Temple and Schur bounds for Cu₂Cr₂ as a centred triangle

Sites 1, 3 are Cu²⁺ (s = 1/2); sites 2, 4 are Cr³⁺ (s = 3/2). H = Σ J Sᵢ·Sⱼ over 6 bonds (model values, cm⁻¹):
J = 60 on 1–3
J = 20 on 1–2, 1–4
J = −11 on 2–3
J = −10 on 3–4
J = 4 on 2–4
Bound E(S), the lowest energy of total spin S, and find the ground state's spin.

Bounds are rounded outwards (lower ones down, upper ones up), and the squared elements w and the terms of Schur's sum are rounded up. Errors and differences come from the printed numbers.

With S(…) summing spins, H is H₀ = 4 S₂·S₄ − 11 S(2,4)·S₃ + 20 S₁·S(2,3,4) plus V = 40 S₁·S₃ + S₃·S₄. If S(2,4) and S(2,3,4) have spins a and b, H₀ has Kambe's levels ε = 7.5 a(a+1) − 15.5 b(b+1) + 10 S(S+1) − 18.375. Piece by piece,
  S₃·S(1,4) ≥ −(1/2)×(2 + 1) = −1.5
  39 S₁·S₃ ≥ −39×(1/2)×(1/2 + 1) = −29.25
Pairs in several pieces get their full J: 39 + 1 = 40 on 1–3. So V ≥ −1.5 − 29.25 = −30.75.

By Weyl, a sector's nth level is at least its nth ε − 30.75; ρ is this bound for n = 2. Its first Kambe state has ⟨H⟩ = η ≥ E, where each bond of V adds J × projection factors × the dot product of the groups it joins. V's squared elements w to other states follow from 6j symbols, and only nonzero ones are listed. Temple gives E ≥ η − Σw/(ρ − η) if η < ρ. The Schur complement gives E ≥ L if L < ρ and Σ w/(ε − 30.75 − L) ≤ η − L.

S = 3, 3 multiplets: (a, b) = (3, 7/2) at ε = −52.5, (2, 5/2) at 11, (3, 5/2) at 56.
  η = −52.5 + 40×(1/7)×(−9/4) + 1×(1/2)×(3/2) = −1809/28, between −64.608 and −64.607, and ρ = −19.75.
  To (3, 5/2) at 56: w = 40²×12/49 < 391.9
  Temple: E ≥ −64.608 − 391.9/44.857 ≥ −73.35.
  Schur: L = −68.78 works, as 391.9/94.03 ≤ 4.168 ≤ 4.172.

S = 2, 4 multiplets: (a, b) = (2, 5/2) at ε = −49, (3, 5/2) at −4, (1, 3/2) at −1.5, (2, 3/2) at 28.5.
  η = −49 + 40×(1/5)×(−7/4) + 1×(1/2) = −62.5, and ρ = −34.75.
  To (3, 5/2) at −4: w = 7/16 = 0.4375
  To (2, 3/2) at 28.5: w = 40²×6/25 = 384
  Temple: E ≥ −62.5 − 384.4375/27.75 ≥ −76.36.
  Schur: L = −68.33 works, as 0.4375/33.58 + 384/66.08 ≤ 0.014 + 5.812 = 5.826 ≤ 5.83.

S = 1, 4 multiplets: (a, b) = (1, 3/2) at ε = −41.5, (2, 3/2) at −11.5, (0, 1/2) at −10, (1, 1/2) at 5.
  η = −41.5 + 40×(1/3)×(−5/4) + 1×(1/2)×(1/2) = −695/12, between −57.917 and −57.916, and ρ = −42.25.
  To (2, 3/2) at −11.5: w = 3/4 = 0.75
  To (1, 1/2) at 5: w = 40²×2/9 < 355.6
  Temple: E ≥ −57.917 − 356.35/15.666 ≥ −80.67, worse than Weyl's −72.25.
  Schur: L = −66.65 works, as 0.75/24.4 + 355.6/40.9 ≤ 0.031 + 8.695 = 8.726 ≤ 8.733.

Diagonalization certifies −67.990 ≤ E(3) ≤ −67.989. Errors from that upper end, relative to η − E ≈ −64.607 + 67.989 = 3.382, with Schur and Ritz keeping the lowest Kambe states exactly:
  Weyl: ≥ −83.25 (451%)
  Temple: ≥ −73.35 (159%)
  1 state: ≥ −68.78 (23%), ≤ −64.607 (100%)
  2 states: ≥ −68.78 (23%), ≤ −64.607 (100%)
Second-order perturbation theory, −64.607 − 391.9/108.5 ≈ −68.22, is too low by 6.8% of η − E.

For other spins Weyl gives E(0) ≥ −60.75 from (0, 1/2), E(4) ≥ −3.25 from (3, 7/2). That leaves S = 2 and 3 open. With every sector diagonalized, E(3) ≤ −67.989 and any other spin has E ≥ −66.842, so 3 is lowest, by at least 1.147 cm⁻¹.